Quantum Max Cut on a graph with 14 vertices and 24 edges

On 14 qubits, hᵢⱼ = (1 − SWAPᵢⱼ)/2 projects on a singlet. Bound the top eigenvalue λ of Σ hᵢⱼ over the 24 edges 1–2, 1–12, 2–3, 2–8, 3–4, 3–11, 4–5, 5–6, 5–8, 5–10, 5–11, 6–7, 6–14, 7–8, 7–13, 8–9, 8–12, 9–10, 9–12, 10–11, 11–12, 11–14, 12–13, 13–14.

Bounds are rounded outwards (lower ones down, upper ones up). Percentages come from the printed bounds, and the share of λ that the matching achieves is rounded down.

Any state's score bounds λ from below. A maximum cut, {1,4,6,8,10,11,13} | {2,3,5,7,9,12,14}, misses 2–3, 9–12, 10–11, and scores 21/2 as a product state. Singlets on the matching 1–2, 3–4, 5–8, 6–14, 7–13, 9–12, 10–11 leave 1/4 on the other edges, and score 7 + 17/4 = 11.25.

From above, a star of d edges has Σh ≤ (d+1)/2, so the positive parts of 2⟨h⟩ − 1 form a fractional matching. Its dual, yᵢ + yⱼ ≥ 1 with y = 1/2 on every vertex, gives λ ≤ (24 + 7)/2 = 15.5.

Squares of Hermitian operators are nonnegative, and expand by h² = h and {hᵢⱼ, hᵢₖ} = (hᵢⱼ + hᵢₖ − hⱼₖ)/2. Images are under (1 4)(2 3)(5 12)(6 13)(7 14)(8 11)(9 10).
  (3 − 2(h₁,₂ + h₁,₁₂))² = 9 − 6(h₁,₂ + h₁,₁₂) − 2h₂,₁₂, weight 3, 2 images
  (8 − 5h₁,₂ − 3h₂,₃ − 4h₂,₈)² = 64 − 37.5h₁,₂ − 25.5h₂,₃ − 32h₂,₈ − 7.5h₁,₃ − 10h₁,₈ − 6h₃,₈, weight 2, 2 images
  (2 − (h₅,₆ + h₆,₇ + h₆,₁₄))² = 4 − 2(h₅,₆ + h₆,₇ + h₆,₁₄) − 0.5(h₅,₇ + h₅,₁₄ + h₇,₁₄), weight 18, 2 images
  (2 − (h₆,₇ + h₇,₈ + h₇,₁₃))² = 4 − 2(h₆,₇ + h₇,₈ + h₇,₁₃) − 0.5(h₆,₈ + h₆,₁₃ + h₈,₁₃), weight 33, 2 images
  (3 − (h₂,₈ + h₅,₈ + h₇,₈ + h₈,₉ + h₈,₁₂))² = 9 − 3(h₂,₈ + h₅,₈ + h₇,₈ + h₈,₉ + h₈,₁₂) − 0.5(h₂,₅ + h₂,₇ + h₂,₉ + h₂,₁₂ + h₅,₇ + h₅,₉ + h₅,₁₂ + h₇,₉ + h₇,₁₂ + h₉,₁₂), weight 12, 2 images
  (7 − 3h₅,₁₀ − 4(h₉,₁₀ + h₁₀,₁₁))² = 49 − 21h₅,₁₀ − 26(h₉,₁₀ + h₁₀,₁₁) − 6(h₅,₉ + h₅,₁₁) − 8h₉,₁₁, weight 2, 2 images
  (8 − 4h₁,₁₂ − 2(h₈,₁₂ + h₉,₁₂) − 3(h₁₁,₁₂ + h₁₂,₁₃))² = 64 − 28h₁,₁₂ − 16(h₈,₁₂ + h₉,₁₂) − 22.5(h₁₁,₁₂ + h₁₂,₁₃) − 4(h₁,₈ + h₁,₉) − 6(h₁,₁₁ + h₁,₁₃) − 2h₈,₉ − 3(h₈,₁₁ + h₈,₁₃ + h₉,₁₁ + h₉,₁₃) − 4.5h₁₁,₁₃, weight 3, 2 images
  (3 − 2(h₅,₁₀ + h₅,₁₁ + h₁₀,₁₁))² = 9 − 6(h₅,₁₀ + h₅,₁₁ + h₁₀,₁₁), weight 1, 2 images
The weighted sum is ≥ 0, with constant 2×3×9 + 2×2×64 + 2×18×4 + 2×33×4 + 2×12×9 + 2×2×49 + 2×3×64 + 2×9 = 1532. Dropping non-edges, each coefficient of −h should reach 102:
  1–2, 3–4: 3×6 + 2×37.5 = 93, short by 9 each
  1–12, 4–5: 3×6 + 3×28 = 102
  2–3: 2×2×25.5 = 102
  2–8, 3–11: 2×32 + 12×3 = 100, short by 2 each
  5–6, 12–13: 18×2 + 3×22.5 = 103.5
  5–8, 11–12: 12×3 + 3×22.5 = 103.5
  5–10, 9–12: 12×0.5 + 2×21 + 3×16 + 6 = 102
  5–11, 8–12: 12×3 + 2×6 + 3×16 + 6 = 102
  6–7, 13–14: 18×2 + 33×2 = 102
  6–14, 7–13: 18×2 + 33×2 = 102
  7–8, 11–14: 33×2 + 12×3 = 102
  8–9, 10–11: 12×3 + 2×26 + 3×2 + 6 = 100, short by 2 each
  9–10: 2×2×26 = 104
Since h ≤ 1, λ ≤ (1532 + 26)/102 < 15.2746.

Diagonalization certifies 13.8680 ≤ λ ≤ 13.8681. Measured from the lower end, the stars are 12% off and these squares 10%. At level k of a hierarchy, a semidefinite program finds the best sum of squares of degree-k polynomials in Paulis or swaps:
  Pauli level 1 (49 moments): λ ≤ 20.3186, 47% off
  swap level 1 (1582 moments, 2 s): λ ≤ 14.2068, 2.4% off
  Pauli level 2 (1582 moments, 8 s): λ ≤ 14.0175, 1.1% off

Uncertified ⟨h⟩ at swap level 1 (in brackets, the top eigenstate), for one edge of each symmetry class: 0.79 (0.86) on 1–2, 0.61 (0.53) on 1–12, 0.47 (0.30) on 2–3, 0.57 (0.54) on 2–8, 0.61 (0.61) on 5–6, 0.56 (0.58) on 5–8, 0.41 (0.34) on 5–10, 0.48 (0.57) on 5–11, 0.67 (0.65) on 6–7, 0.66 (0.66) on 6–14, 0.60 (0.61) on 7–8, 0.47 (0.35) on 8–9, 0.86 (0.94) on 9–10. The relaxation puts 24.014 on the 78 pairs within {1,2,3,5…14}, where a total spin ≥ 1/2 allows (13 − 1)(13 + 3)/8 = 24. That constraint with its symmetry images gives 14.2046, closing 1% of the gap.

By the printed squares alone, the matching achieves 11.25/15.2746 ≥ 73.6% of λ.